Ground-state bootstrap of a triangle of double wells

On the whole of ℝ³, with ħ = 1, H = 0.5p_x² + 0.5p_y² + p_z² + V and
  V = −2(x² + y² + z²) + 0.5(x⁴ + y⁴ + z⁴) + yz + [(x − y)² + (x − z)²].
Bound the ground energy E₀ on both sides.

Bounds, including derived ones, are rounded outwards (lower ones down, upper ones up). Widths and growth factors come from the printed numbers.

Expanded, V = 0.5x⁴ + 0.5y⁴ + 0.5z⁴ − 2xy − 2xz − y² + yz − z². The ground state is invariant under (x, y, z) → (−x, −y, −z). The partial derivatives of V are
  V_x = 2x³ − 2y − 2z
  V_y = 2y³ − 2x − 2y + z
  V_z = 2z³ − 2x + y − 2z
Stationarity, ⟨[H, O]⟩ = 0, gives
  O = xp_x: ⟨p_x²⟩ = 2⟨x⁴⟩ − 2⟨xy⟩ − 2⟨xz⟩
  O = yp_y: ⟨p_y²⟩ = 2⟨y⁴⟩ − 2⟨xy⟩ − 2⟨y²⟩ + ⟨yz⟩
  O = zp_z: ⟨p_z²⟩ = ⟨z⁴⟩ − ⟨xz⟩ + 0.5⟨yz⟩ − ⟨z²⟩
  O = xp_y − yp_x: −2⟨x³y⟩ + 2⟨xy³⟩ − 2⟨x²⟩ − 2⟨xy⟩ + ⟨xz⟩ + 2⟨y²⟩ + 2⟨yz⟩ = 0
  O = 2xp_z − zp_x: −2⟨x³z⟩ + 4⟨xz³⟩ − 4⟨x²⟩ + 2⟨xy⟩ − 4⟨xz⟩ + 2⟨yz⟩ + 2⟨z²⟩ = 0
So E₀ = ⟨ε⟩, with ε = 1.5x⁴ + 1.5y⁴ + 1.5z⁴ − 4xy − 4xz − 2y² + 2yz − 2z².

Every state has ⟨O†O⟩ ≥ 0, and the ground state also has ⟨O†[H, O]⟩ ≥ 0, as O cannot lower its energy. For O = ∂_x + W, with a polynomial W, these are ⟨P⟩ ≥ 0 and ⟨N⟩ ≥ 0, where
  P = xV_x + W² − W_x, N = ½V_xx − 2WV_x + 0.5W_x² + 0.5W_y² + W_z², and likewise in the other variables, with their own ⟨p²⟩ from above as the first term of P.

From below:
  O = ∂_x + 1.3x − 0.7y − 0.6z: P₁ = 2x⁴ + 1.69x² − 3.82xy − 3.56xz + 0.49y² + 0.84yz + 0.36z² − 1.3
  O = ∂_y − 0.7x + 0.8y + 0.2z: P₂ = 2y⁴ + 0.49x² − 3.12xy − 0.28xz − 1.36y² + 1.32yz + 0.04z² − 0.8
  O = ∂_z − 0.6x + 0.2y + 0.7z: P₃ = z⁴ + 0.36x² − 0.24xy − 1.84xz + 0.04y² + 0.78yz − 0.51z² − 0.7
  ε − 0.5P₁ − 0.5P₂ − P₃ = 0.5x⁴ + 0.5y⁴ + 0.5z⁴ − 1.45x² − 0.29xy − 0.24xz − 1.605y² + 0.14yz − 1.69z² + 1.75
This equals −2.7 + vᵀGv, where the positive pivots of G's Gaussian elimination show that it is a sum of squares:
  v = (z², yz, y², xz, xy, x², 1), G = [0.5, 0, −0.02, 0, 0.037, −0.03, −0.845; 0, 0.04, 0, −0.037, −0.032, −0.02, 0.07; −0.02, 0, 0.5, 0.032, 0, −0.03, −0.8025; 0, −0.037, 0.032, 0.06, 0.02, 0, −0.12; 0.037, −0.032, 0, 0.02, 0.06, 0, −0.145; −0.03, −0.02, −0.03, 0, 0, 0.5, −0.725; −0.845, 0.07, −0.8025, −0.12, −0.145, −0.725, 4.45], pivots ≈ 0.50, 0.040, 0.50, 0.024, 0.028, 0.46, 0.041
Hence E₀ ≥ −2.7.

From above:
  O = ∂_x + 1.8x − 0.2y − 0.2z: N₄ = −7.2x⁴ + 0.8x³y + 0.8x³z + 3x² + 7.2xy + 7.2xz − 0.8y² − 1.6yz − 0.8z² + 1.68
  O = ∂_y − 0.2x + 1.6y: N₅ = 0.8xy³ − 6.4y⁴ − 0.8x² + 5.6xy + 0.4xz + 9.4y² − 3.2yz + 0.3
  O = ∂_z − 0.2x + 1.5z: N₆ = 0.8xz³ − 6z⁴ − 0.8x² + 0.4xy + 5.2xz − 3yz + 9z² + 1.27
  −ε − 0.28N₄ − 0.27N₅ − 0.28N₆ = 0.516x⁴ − 0.224x³y − 0.224x³z − 0.216xy³ − 0.224xz³ + 0.228y⁴ + 0.18z⁴ − 0.4x² + 0.36xy + 0.42xz − 0.314y² + 0.152yz − 0.296z² − 0.907
This equals −1.43 + vᵀGv:
  v = (z², yz, y², xz, xy, x², 1), G = [0.18, 0, −0.018, −0.112, −0.017, −0.07, −0.148; 0, 0.036, 0, 0.017, 0.014, −0.081, 0.076; −0.018, 0, 0.228, −0.014, −0.108, −0.06, −0.157; −0.112, 0.017, −0.014, 0.14, 0.081, −0.112, 0.21; −0.017, 0.014, −0.108, 0.081, 0.12, −0.112, 0.18; −0.07, −0.081, −0.06, −0.112, −0.112, 0.516, −0.2; −0.148, 0.076, −0.157, 0.21, 0.18, −0.2, 0.523], pivots ≈ 0.18, 0.036, 0.23, 0.059, 0.015, 0.016, 0.041
Hence E₀ ≤ 1.43.

Give weight 1 to x, y and z and weight 2 to each momentum. Both conditions, for all O up to a total weight, and stationarity, for products of two such O, form a semidefinite program in the moments. Its least and greatest ⟨H⟩ bound E₀, and its duals are checked exactly. The width between the bounds is relative to the zero-point energy, E₀ − min V ≈ 4.17.

constraints | free moments | lower | upper | width | seconds
⟨V⟩ with position moments only | 21 | −4.2111 | none | — | 0.02
weight 2, without ⟨O†[H, O]⟩ ≥ 0 | 18 | −2.54 | none | — | 0.03
weight 2 (13 operators) | 18 | −2.54 | 1.07 | 0.87 | 0.05
weight 3 (32 operators) | 52 | −0.20 | 0.72 | 0.22 | 0.2
weight 4 (71 operators) | 109 | −0.0451 | 0.18 | 0.054 | 2
weight 5 (140 operators) | 225 | −0.03812 | 0.003 | 0.0099 | 41

Trial states give E₀ ≤ 0.19 (Hartree product) and E₀ ≤ −0.03793 (24 oscillator states a variable). The bootstrap's upper bound passes the first at weight 4.

With constraints left out at weight 4, each bound's distance from the opposite end of the best interval, [−0.03812, −0.03793], grows by the factor in brackets:

restriction | lower | upper
no O above weight 2 mixes variables | −0.113 (×10) | 0.43 (×2.1)
no O above weight 2 mixes three variables | −0.0458 (×1.1) | 0.20 (×1.1)
⟨O†O⟩ only to weight 3 | −0.16 (×17) | 0.44 (×2.2)
no O of weight 4 acts on x | −0.093 (×7.7) | 0.42 (×2.1)
no O of weight 4 acts on z | −0.091 (×7.4) | 0.46 (×2.3)

The same constraints bound other means. The further columns are uncertified.

mean of | certified at weight 4 | a loose optimum at weight 2, without ⟨O†[H, O]⟩ ≥ 0 | Hartree product state
x² | [0.85, 1.25] | 1.71 | 1.31
y² | [0.93, 1.23] | 1.67 | 1.23
z² | [0.92, 1.06] | 1.70 | 1.03
xy | [0.54, 1.01] | 1.32 | 1.05
yz | [0.15, 0.63] | 0.82 | 0.76
xz | [0.50, 0.81] | 1.26 | 0.81
x⁴ | [1.51, 2.44] | 2.91 | 2.54
p_x² | [0.89, 1.26] | 0.67 | 1.36

The covariance of x and y is in [0.54, 1.01], so they are correlated. O = x + 0.74y + 0.18z − 0.04x³ − 0.2x²y has zero mean, ⟨O[H, O]⟩ ≤ 0.5245 and ⟨O²⟩ ≥ 1.6662, so E₁ − E₀ ≤ 0.315 (diagonalization gives 0.145). The variance of x is at least 0.85, so the dipole sum rule makes its polarizability at least 4 × 0.85² ≥ 2.890.